Building the Kantorovich potential of three electrons on 10 sites of a simple cubic lattice

A finite lattice model has three electrons, at most one per site. The sites are A (1,0,0), B (2,0,0), C (1,0,1), D (0,1,1), E (2,1,1), F (3,1,1), G (1,0,2), H (2,0,2), J (1,1,2), K (2,1,2). The Coulomb pair energy 100/r is rounded to w = 100, 71, 58, 50, 45, 41, 33 at squared distances r² = 1, 2, 3, 4, 5, 6, 9. The mean occupations are ρ = A 0.15, B 0.3, C 0.25, D 0.35, E 0.1, F 0.15, G 0.4, H 0.45, J 0.45, K 0.4. A plan is a mixture of configurations (lists of occupied sites) with these means, and V is the least mean repulsion of any plan. No quantum state with these occupations has less.

The pair energies are
    B   C  D  E   F   G   H   J   K
A 100 100 58 58  41  50  45  45  41
B      71 41 71  58  45  50  41  45
C         71 71  45 100  71  71  58
D            50  33  58  41  71  45
E               100  58  71  71 100
F                    41  58  45  71
G                       100 100  71
H                            71 100
J                               100

Given any potential u on the sites, call a configuration's repulsion minus its sum of u its net energy. If c is the lowest of the 120 net energies, averaging gives V ≥ c + Σ u_i ρ_i. Start from the Hartree potential Σ_{j≠i} w_ij ρ_j, rounded: u = A 164, B 140, C 202, D 140, E 207, F 148, G 197, H 182, J 187, K 189. The lowest is AEG, with c = 166 − 164 − 207 − 197 = −402, so V ≥ −402 + 529.45 = 127.45.

If every lowest configuration has at most k electrons in a set S, but ρ(S) > k, raising u on S by δ gains δ(ρ(S) − k), until a fuller configuration ties. Each step scans many sets for an S with a large gain. It lists the configurations that are lowest, then one that ties with them soonest and its present net energy.
1. S = BDHJK has ρ = 1.95 but gets none from AEG. AGK has 1 there, at 162 − 164 − 197 − 189 = −388, so δ = 14. Now u = (164, 154, 202, 154, 207, 148, 197, 196, 201, 203), c = −402, V ≥ 154.75.
2. S = BCDFGHJK has ρ = 2.75 but gets at most 2 from AEG, AGK. BGK has 3 there, at 161 − 154 − 197 − 203 = −393, so δ = 9. Now u = (164, 163, 211, 163, 207, 157, 206, 205, 210, 212), c = −420, V ≥ 161.5.
3. S = CDGH has ρ = 1.45 but gets 1 from AGK, BGK. CHJ has 2 there, at 213 − 211 − 205 − 210 = −413, so δ = 7. Now u = (164, 163, 218, 170, 207, 157, 213, 212, 210, 212), c = −427, V ≥ 164.65.
4. S = DFGHJK has ρ = 2.2 but gets 2 from AGK, BGK, CHJ, DEH. DGK has 3 there, at 174 − 170 − 213 − 212 = −421, so δ = 6. Now u = (164, 163, 218, 176, 207, 163, 219, 218, 216, 218), c = −439, V ≥ 165.85.
5. S = ABDFJ has ρ = 1.4 but gets 1 from AGK, BGK, CHJ, DEH, DGK. AHJ has 2 there, at 161 − 164 − 218 − 216 = −437, so δ = 2. Now u = (166, 165, 218, 178, 207, 165, 219, 218, 218, 218), c = −441, V ≥ 166.65.
6. S = ABCDFGH has ρ = 2.05 but gets 2 from AGK, AHJ, BGK, CHJ, DEH, DGK. CDH has 3 there, at 183 − 218 − 178 − 218 = −431, so δ = 10. Now u = (176, 175, 228, 188, 207, 175, 229, 228, 218, 218), c = −461, V ≥ 167.15.
7. S = BDFJ has ρ = 1.25 but gets at most 1 from AGK, AHJ, BGK, CDH, CHJ, DEH, DGK. CFJ has 2 there, at 161 − 228 − 175 − 218 = −460, so δ = 1. Now u = (176, 176, 228, 189, 207, 176, 229, 228, 219, 218), c = −462, V ≥ 167.4.
8. S = BDJ has ρ = 1.1 but gets 1 from AHJ, BGK, CDH, CFJ, CHJ, DEH, DFG, DGK. BDH has 2 there, at 132 − 176 − 189 − 228 = −461, so δ = 1. Now u = (176, 177, 228, 190, 207, 176, 229, 228, 220, 218), c = −463, V ≥ 167.5.

The lowest configurations can now be mixed into ρ, and such a plan attains the bound:
probability | configuration | repulsion | sum of u
0.2 | BGK | 45 + 45 + 71 = 161 | 624
0.2 | DGK | 58 + 45 + 71 = 174 | 637
0.15 | AHJ | 45 + 45 + 71 = 161 | 624
0.15 | CFJ | 45 + 71 + 45 = 161 | 624
0.1 | BHJ | 50 + 41 + 71 = 162 | 625
0.1 | DEH | 50 + 41 + 71 = 162 | 625
0.05 | CDH | 71 + 71 + 41 = 183 | 646
0.05 | CHJ | 71 + 71 + 71 = 213 | 676
Hence V = 0.2·161 + 0.2·174 + 0.15·161 + 0.15·161 + 0.1·162 + 0.1·162 + 0.05·183 + 0.05·213 = 167.5, which is 97.19 below the mean field, Σ_{i<j} w_ij ρ_i ρ_j = 264.69. Relative to that 97.19, the gap was 41% initially, 6.2% after step 2, 1.7% after step 4, 0.36% after step 6 and 0.10% after step 7.

Since c doesn't depend on ρ, the same u is a tangent bound for every other density:
charge moved | tangent bound | exact | an optimal plan
0.1 from C to B | 167.5 − 0.1·51 = 162.4 | 162.4 | 0.2 BGK + 0.2 DGK + 0.15 AHJ + 0.15 BHJ + 0.15 CFJ + 0.1 DEH + 0.05 BDH
0.1 from K to G | 167.5 + 0.1·11 = 168.6 | 168.9 | 0.2 BGK + 0.15 AHJ + 0.15 CHJ + 0.1 BHJ + 0.1 DEG + 0.1 DFG + 0.1 DGK + 0.05 CDH + 0.05 CFJ
0.25 from D to H | 167.5 + 0.25·38 = 177 | 182.65 | 0.3 BGK + 0.2 CHJ + 0.15 AHJ + 0.1 DHK + 0.1 EGH + 0.1 FHJ + 0.05 CFH
0.4 from K to F | 167.5 − 0.4·42 = 150.7 | 152.9 | 0.25 BHJ + 0.2 DFG + 0.15 CFJ + 0.1 AFG + 0.1 CFH + 0.1 DEG + 0.05 AHJ + 0.05 BDH